Ground-state bootstrap of a ring of quartic oscillators with one diagonal

On the whole of ℝ⁴, with ħ = 1, H = ½(p_x² + p_y² + p_z² + p_w²) + V and
  V = 0.5(x² + y² + z² + w²) + (x⁴ + y⁴ + z⁴ + w⁴) + (x²w² + x²y² + x²z² + y²z²) + 3zw.
Bound the ground energy E₀ on both sides.

Bounds, including derived ones, are rounded outwards (lower ones down, upper ones up). Widths and growth factors come from the printed numbers, and keep two significant digits.

Expanded, V = x⁴ + x²y² + x²z² + x²w² + y⁴ + y²z² + z⁴ + w⁴ + 0.5x² + 0.5y² + 0.5z² + 3zw + 0.5w². The ground state is invariant under y → −y, x → −x and (z, w) → (−z, −w). The partial derivatives of V are
  V_x = 4x³ + 2xy² + 2xz² + 2xw² + x
  V_y = 2x²y + 4y³ + 2yz² + y
  V_z = 2x²z + 2y²z + 4z³ + z + 3w
  V_w = 2x²w + 4w³ + 3z + w
Stationarity, ⟨[H, O]⟩ = 0, gives
  O = xp_x: ⟨p_x²⟩ = 4⟨x⁴⟩ + 2⟨x²y²⟩ + 2⟨x²z²⟩ + 2⟨x²w²⟩ + ⟨x²⟩
  O = yp_y: ⟨p_y²⟩ = 2⟨x²y²⟩ + 4⟨y⁴⟩ + 2⟨y²z²⟩ + ⟨y²⟩
  O = zp_z: ⟨p_z²⟩ = 2⟨x²z²⟩ + 2⟨y²z²⟩ + 4⟨z⁴⟩ + ⟨z²⟩ + 3⟨zw⟩
  O = wp_w: ⟨p_w²⟩ = 2⟨x²w²⟩ + 4⟨w⁴⟩ + 3⟨zw⟩ + ⟨w²⟩
  O = zp_w − wp_z: −2⟨y²zw⟩ − 4⟨z³w⟩ + 4⟨zw³⟩ + 3⟨z²⟩ − 3⟨w²⟩ = 0
So E₀ = ⟨ε⟩, with ε = 3x⁴ + 3x²y² + 3x²z² + 3x²w² + 3y⁴ + 3y²z² + 3z⁴ + 3w⁴ + x² + y² + z² + 6zw + w².

Every state has ⟨O†O⟩ ≥ 0, and the ground state also has ⟨O†[H, O]⟩ ≥ 0, as O cannot lower its energy. For O = ∂_x + W, with a polynomial W, these are ⟨P⟩ ≥ 0 and ⟨N⟩ ≥ 0, where
  P = xV_x + W² − W_x, N = ½V_xx − 2WV_x + 0.5|∇W|², and likewise in the other variables.

From below:
  O = ∂_x + 2.1x: P₁ = 4x⁴ + 2x²y² + 2x²z² + 2x²w² + 5.41x² − 2.1
  O = ∂_y + 1.8y: P₂ = 2x²y² + 4y⁴ + 2y²z² + 4.24y² − 1.8
  O = ∂_z + 1.7z + 0.9w: P₃ = 2x²z² + 2y²z² + 4z⁴ + 3.89z² + 6.06zw + 0.81w² − 1.7
  O = ∂_w + 0.9z + 1.6w: P₄ = 2x²w² + 4w⁴ + 0.81z² + 5.88zw + 3.56w² − 1.6
  ε − 0.5P₁ − 0.5P₂ − 0.5P₃ − 0.5P₄ = x⁴ + x²y² + x²z² + x²w² + y⁴ + y²z² + z⁴ + w⁴ − 1.705x² − 1.12y² − 1.35z² + 0.03zw − 1.185w² + 3.6
This equals 2.64 + vᵀGv, where the positive pivots of G's Gaussian elimination show that it is a sum of squares:
  v = (w², zw, z², y², x², 1), G = [1, 0, −0.02, 0, 0.5, −0.5925; 0, 0.04, 0, 0, 0, 0.015; −0.02, 0, 1, 0.5, 0.5, −0.675; 0, 0, 0.5, 1, 0.5, −0.56; 0.5, 0, 0.5, 0.5, 1, −0.8525; −0.5925, 0.015, −0.675, −0.56, −0.8525, 0.96], pivots ≈ 1.0, 0.040, 1.0, 0.75, 0.41, 0.024
Hence E₀ ≥ 2.64.

From above:
  O = ∂_x + 2.7x: N₅ = −21.6x⁴ − 10.8x²y² − 10.8x²z² − 10.8x²w² + 0.6x² + y² + z² + w² + 4.145
  O = ∂_y + 2.6y: N₆ = −10.4x²y² − 20.8y⁴ − 10.4y²z² + x² + 0.8y² + z² + 3.88
  O = ∂_z + 3z + 0.2w: N₇ = −12x²z² − 0.8x²zw − 12y²z² − 0.8y²zw − 24z⁴ − 1.6z³w + x² + y² − 18.4zw − 1.2w² + 5.02
  O = ∂_w + 0.2z + 3w: N₈ = −0.8x²zw − 12x²w² − 1.6zw³ − 24w⁴ + x² − 1.2z² − 18.4zw + 5.02
  −ε − 0.18N₅ − 0.2N₆ − 0.15N₇ − 0.15N₈ = 0.888x⁴ + 1.024x²y² + 0.744x²z² + 0.24x²zw + 0.744x²w² + 1.16y⁴ + 0.88y²z² + 0.12y²zw + 0.6z⁴ + 0.24z³w + 0.24zw³ + 0.6w⁴ − 1.608x² − 1.49y² − 1.2z² − 0.48zw − w² − 3.0281
This equals −4.25 + vᵀGv:
  v = (w², zw, z², y², x², 1), G = [0.6, 0.12, −0.04, 0, 0.372, −0.5; 0.12, 0.08, 0.12, 0.06, 0.12, −0.24; −0.04, 0.12, 0.6, 0.44, 0.372, −0.6; 0, 0.06, 0.44, 1.16, 0.512, −0.745; 0.372, 0.12, 0.372, 0.512, 0.888, −0.804; −0.5, −0.24, −0.6, −0.745, −0.804, 1.2219], pivots ≈ 0.60, 0.056, 0.30, 0.79, 0.30, 0.031
Hence E₀ ≤ 4.25.

Give weight 1 to x, y, z and w and weight 2 to each momentum. Both conditions, for all O up to a total weight, and stationarity, for products of two such O, form a semidefinite program in the moments. Its least and greatest ⟨H⟩ bound E₀, and its duals are checked exactly. The width between the bounds is relative to the zero-point energy, E₀ − min V ≈ 3.81.

constraints | free moments | lower | upper | width | seconds
⟨V⟩ with position moments only | 19 | −0.5001 | none | — | 0.04
weight 2, without ⟨O†[H, O]⟩ ≥ 0 | 18 | 2.67 | none | — | 0.06
weight 2 (19 operators) | 18 | 2.67 | 4.11 | 0.38 | 0.08
weight 3 (55 operators) | 56 | 3.3023 | 3.386 | 0.022 | 0.3
weight 4 (140 operators) | 138 | 3.307995 | 3.3091 | 2.9×10⁻⁴ | 4
weight 5 (316 operators) | 322 | 3.30804220 | 3.3080448 | 6.8×10⁻⁷ | 76

Trial states give E₀ ≤ 3.46 (Hartree product) and E₀ ≤ 3.30804245 (15 oscillator states a variable). The bootstrap's upper bound passes the first at weight 3.

With constraints left out at weight 3, each bound's distance from the opposite end of the best interval, [3.30804220, 3.30804245], grows by the factor in brackets:

restriction | lower | upper
⟨O†O⟩ only without momenta | 1.47 (×320) | 3.99 (×8.7)
⟨O†O⟩ only to weight 2 | 2.67 (×110) | 4.11 (×10)
no O of weight 3 acts on x | 3.16 (×26) | 3.55 (×3.1)
no O of weight 3 acts on z | 3.11 (×34) | 3.63 (×4.1)
no O of weight 3 acts on w | 3.09 (×38) | 3.65 (×4.4)

The same constraints bound other means. The further columns are uncertified.

mean of | certified at weight 3 | a loose optimum at weight 2, without ⟨O†[H, O]⟩ ≥ 0 | Hartree product state
x² | [0.2177, 0.2257] | 0.2416 | 0.23
y² | [0.2288, 0.2365] | 0.27 | 0.24
z² | [0.264, 0.293] | 0.43 | 0.24
w² | [0.274, 0.306] | 0.46 | 0.25
x²y² | [0.0483, 0.0565] | 0.065 | 0.053
zw | [−0.121, −0.090] | −0.25 | 0 within 10⁻⁴
y²w² | [0.062, 0.080] | 0.12 | 0.058
x⁴ | [0.137, 0.149] | 0.05838 | 0.14
p_x² | [1.124, 1.151] | 1.03 | 1.12

The loose optimum has ⟨x⁴⟩/⟨x²⟩² = 1.00, as if |x| took a single value, while the true ratio is in [2.68, 3.15]. The variance of z is at least 0.264, so the dipole sum rule makes its polarizability at least 4 × 0.264² ≥ 0.278. The harmonic approximation min V + ½Σω, with min V ≈ −0.5 and ω ≈ 1.41, 1.73, 2.00, 3.16, gives 3.65, which is provably too high.